Is the CCSD density matrix that of any state? BS₂⁻ with B–S1 at 2.4 Å, (6e, 6o)

The model geometry is linear, with these bond lengths in Å: each B–S 1.68. From there B–S1 is set to 2.4 Å, the pieces moving rigidly. H is the Coulomb Hamiltonian of 6 electrons in the 6 natural orbitals of a ¹A₁ CASSCF/cc-pVDZ solution, with 16 inner orbitals (10 a₁, 3 b₁, 3 b₂) kept full. This finite model is defined by its integrals in double precision, and its lower bounds say nothing about the continuum.

Orbitals (C2v labels; main atomic weights):
1 (b₁), 2 (b₂): π(B–S2); S2 3p 78%, B 2p 21%
3 (a₁): σ(B–S1); S1 3p 45%, B 2s 29%
4 (a₁): σ*(B–S1); S1 3p 54%, B 2s 23%
5 (b₁), 6 (b₂): π*(B–S2); B 2p 70%, S2 3p 20%

The determinant Φ with occupations |222000⟩ lies at −819.7655 hartree. E is H's lowest singlet eigenvalue, in millihartree (mEh) from there, and −E will be called the correlation energy. Which positivity conditions do the CCSD moments break, and does that take the CCSD energy below E?

Energy bounds are rounded outwards (lower ones down, upper ones up), and the Hartree–Fock, MP2, CCSD and CCSD(T) energies towards E. The bounds' gaps, and the percentages that follow, come from the printed numbers.

⟨H⟩ is linear in the one- and two-electron density matrices (the moments), so its minimum under conditions that every state obeys is a lower bound, here certified in interval arithmetic. The minimizing moments are called the optimum. With annihilators a, occupations n = a†a and their total N, ⟨B†B⟩ ≥ 0 for any linear combination B of monomials aa (D), a†a† (Q) or a†a (G). For aaa (T1) or a†aa (T2), the three-electron terms cancel in ⟨B†B + BB†⟩ ≥ 0. The moments are spin-invariant, and obey the sum rules ⟨X(N − 6)⟩ = ⟨XS_z⟩ = 0 for X = 1 or a†a.

Full CI (55 ¹A₁ functions) gives a state Ψ with the leading weights |222000⟩ 0.919, |220200⟩ 0.038, |112011⟩ 0.015, |022020⟩ 0.0093, |202002⟩ 0.0093, |121110⟩ 0.0026. Ψ proves E ≤ −64.600 and is numerically exact, so a lower bound's gap to that is its own slack. MP2, CCSD (iterated from the CISD amplitudes) and CCSD(T) are floating-point values for the same H, on the restricted Hartree–Fock solution that Φ relaxes to. Its HOMO–LUMO gap is 0.56 hartree. In mEh from Φ, it lies at −0.819, MP2 at −45.408, CCSD at −63.053 and CCSD(T) at −64.357.

The CCSD moments are symmetrized matrix elements between its left (Λ) and right states. They obey the sum rules and give its energy, but since the two states differ, squares need not be positive. Like the optima, they are uncertified. In this selection, n with no arrow counts both spins, and S is an orbital's spin.
rounded mean of | Ψ | CCSD | DQG+T1+T2 | DQG
n₁, n₂ | 1.960 | 1.964 | 1.959 | 1.953
n₃ | 1.914 | 1.915 | 1.914 | 1.909
n₄ | 0.084 | 0.084 | 0.085 | 0.090
n₅, n₆ | 0.041 | 0.036 | 0.042 | 0.047
a†₄↑a†₄↓a₃↓a₃↑ | −0.194 | −0.194 | −0.194 | −0.200
a†₅↑a†₅↓a₁↓a₁↑ | −0.098 | −0.096 | −0.099 | −0.107
a†₅↑a†₅↓a₃↓a₃↑ | −0.017 | −0.017 | −0.017 | −0.039
S₁·S₅ | −0.012 | −0.010 | −0.011 | −0.012

An eigenvalue is the least value of a condition's mean square over B with coefficients of norm 1. For the CCSD moments:
condition | eigenvalue | its operator B
D | −0.00018 | 0.71 a₄↓a₄↑ − 0.49 a₅↓a₅↑ − 0.49 a₆↓a₆↑ + 0.13 a₃↓a₃↑ + …
Q | −0.00017 | 0.61 a†₁↑a†₁↓ + 0.61 a†₂↑a†₂↓ − 0.50 a†₃↑a†₃↓ − 0.10 a†₄↑a†₄↓ + …
G | −0.00023 | 0.42 a†₃↑a₄↑ − 0.42 a†₃↓a₄↓ − 0.40 a†₁↑a₅↑ + 0.40 a†₁↓a₅↓ − 0.40 a†₂↑a₆↑ + …
T1 | above −10⁻⁵ | –
T2 | −0.00027 | 0.58 n₄↓a₃↑ + 0.51 n₄↑a₃↑ − 0.37 n₃↓a₃↑ − 0.30 a†₃↓a₄↓a₄↑ + 0.14 n₅↓a₃↑ + …

CCSD violates D, for example on orbitals 3 [σ(B–S1)] and 4 [σ*(B–S1)]. Take B₁ = a₃↓a₃↑ and B₂ = a₄↓a₄↑.
rounded mean of | Ψ | CCSD
B₁†B₁ = n₃↑n₃↓ | 0.95435 | 0.95457
B₂†B₂ = n₄↑n₄↓ | 0.03944 | 0.03938
B₁†B₂ = a†₃↑a†₃↓a₄↓a₄↑ | −0.19397 | −0.19408
In the last column the cross term's size exceeds the Cauchy–Schwarz limit √(0.95457×0.03938) = 0.19388. For B = B₁ + 5B₂, ⟨B†B⟩ = 0.95457 + 25×0.03938 − 10×0.19408 = −0.00173, against 0.00065 in Ψ.

CCSD violates Q, for example on orbitals 1, 2 [π(B–S2)] and 5 [π*(B–S2)]. Take B₁ = a†₅↑a†₅↓, B₂ = a†₂↑a†₂↓ and B₃ = a†₁↑a†₁↓.
rounded mean of | Ψ | CCSD
B₁†B₁ = (1−n₅↑)(1−n₅↓) = 1 − n₅↑ − n₅↓ + n₅↑n₅↓ | 0.97010 | 0.97338
B₂†B₂ = (1−n₂↑)(1−n₂↓) = 1 − n₂↑ − n₂↓ + n₂↑n₂↓ | 0.01069 | 0.00956
B₃†B₃ = (1−n₁↑)(1−n₁↓) = 1 − n₁↑ − n₁↓ + n₁↑n₁↓ | 0.01069 | 0.00956
B₁†B₂ = a₅↓a₅↑a†₂↑a†₂↓ = a†₂↑a†₂↓a₅↓a₅↑ | −0.01142 | −0.01173
B₁†B₃ = a₅↓a₅↑a†₁↑a†₁↓ = a†₁↑a†₁↓a₅↓a₅↑ | −0.09831 | −0.09635
B₂†B₃ = a₂↓a₂↑a†₁↑a†₁↓ = a†₁↑a†₁↓a₂↓a₂↑ | 0.00229 | 0.00230
For B = B₁ − B₂ + 10B₃, the last column gives ⟨B†B⟩ = 0.97338 + 0.00956 + 100×0.00956 + 2×0.01173 − 20×0.09635 − 20×0.00230 = −0.01060, against 0.06063 in Ψ.

CCSD violates G, for example on orbitals 1, 2 [π(B–S2)] and 5, 6 [π*(B–S2)]. Take B₁ = a†₅↑a₂↓, B₂ = a†₆↑a₁↓ and B₃ = a†₁↑a₆↓.
rounded mean of | Ψ | CCSD
B₁†B₁ = n₂↓(1−n₅↑) = n₂↓ − n₂↓n₅↑ | 0.96512 | 0.96835
B₂†B₂ = n₁↓(1−n₆↑) = n₁↓ − n₁↓n₆↑ | 0.96512 | 0.96835
B₃†B₃ = (1−n₁↑)n₆↓ = n₆↓ − n₁↑n₆↓ | 0.00571 | 0.00453
B₁†B₂ = a†₂↓a₅↑a†₆↑a₁↓ = −a†₂↓a†₆↑a₅↑a₁↓ | 0.00160 | 0.00157
B₁†B₃ = a†₂↓a₅↑a†₁↑a₆↓ = −a†₁↑a†₂↓a₆↓a₅↑ | 0.06893 | 0.06583
B₂†B₃ = a†₁↓a₆↑a†₁↑a₆↓ = −a†₁↑a†₁↓a₆↓a₆↑ | 0.01142 | 0.01173
For B = 4B₁ + B₂ − 57B₃, the last column gives ⟨B†B⟩ = 16×0.96835 + 0.96835 + 3249×0.00453 + 8×0.00157 − 456×0.06583 − 114×0.01173 = −0.16322, against 2.23767 in Ψ.

The lower bounds L are:
conditions | L | gap over −E | seconds
DQ | −253.391 | 292% | 0.02
DQG | −69.124 | 7.0% | 0.03
DQG+T1 | −65.743 | 1.8% | 0.05
DQG+T1+T2 | −64.840 | 0.37% | 0.2
Each comes with an identity ⟨H⟩ − L = a sum of squares, which holds for any moments that obey the sum rules. Split by condition, the certificates found give, in mEh:
certificate | moments | D | Q | G | T1 | T2 | rounding | ⟨H⟩ − L
DQ | Ψ | 102.077 | 86.713 | – | – | – | 0.001 | 188.791
DQ | CCSD | 100.466 | 89.871 | – | – | – | 0.001 | 190.338
DQG | Ψ | 0.499 | 0.534 | 3.491 | – | – | 0.000 | 4.524
DQG | CCSD | 0.553 | 0.553 | 4.965 | – | – | 0.000 | 6.071
DQG+T1 | Ψ | 0.096 | 0.111 | 0.746 | 0.190 | – | 0.000 | 1.143
DQG+T1 | CCSD | 0.033 | 0.186 | 2.190 | 0.281 | – | 0.000 | 2.690
DQG+T1+T2 | Ψ | 0.002 | 0.000 | 0.113 | 0.001 | 0.122 | 0.002 | 0.240
DQG+T1+T2 | CCSD | −0.011 | 0.000 | 0.473 | 0.002 | 1.322 | 0.001 | 1.787

CCSD is at least 1.547 mEh above E (about 2.4% of −E), although no state has its moments. CCSD(T) is at least 0.243 mEh above E (about 0.38% of −E). MP2 is at least 19.192 mEh above E (about 30% of −E).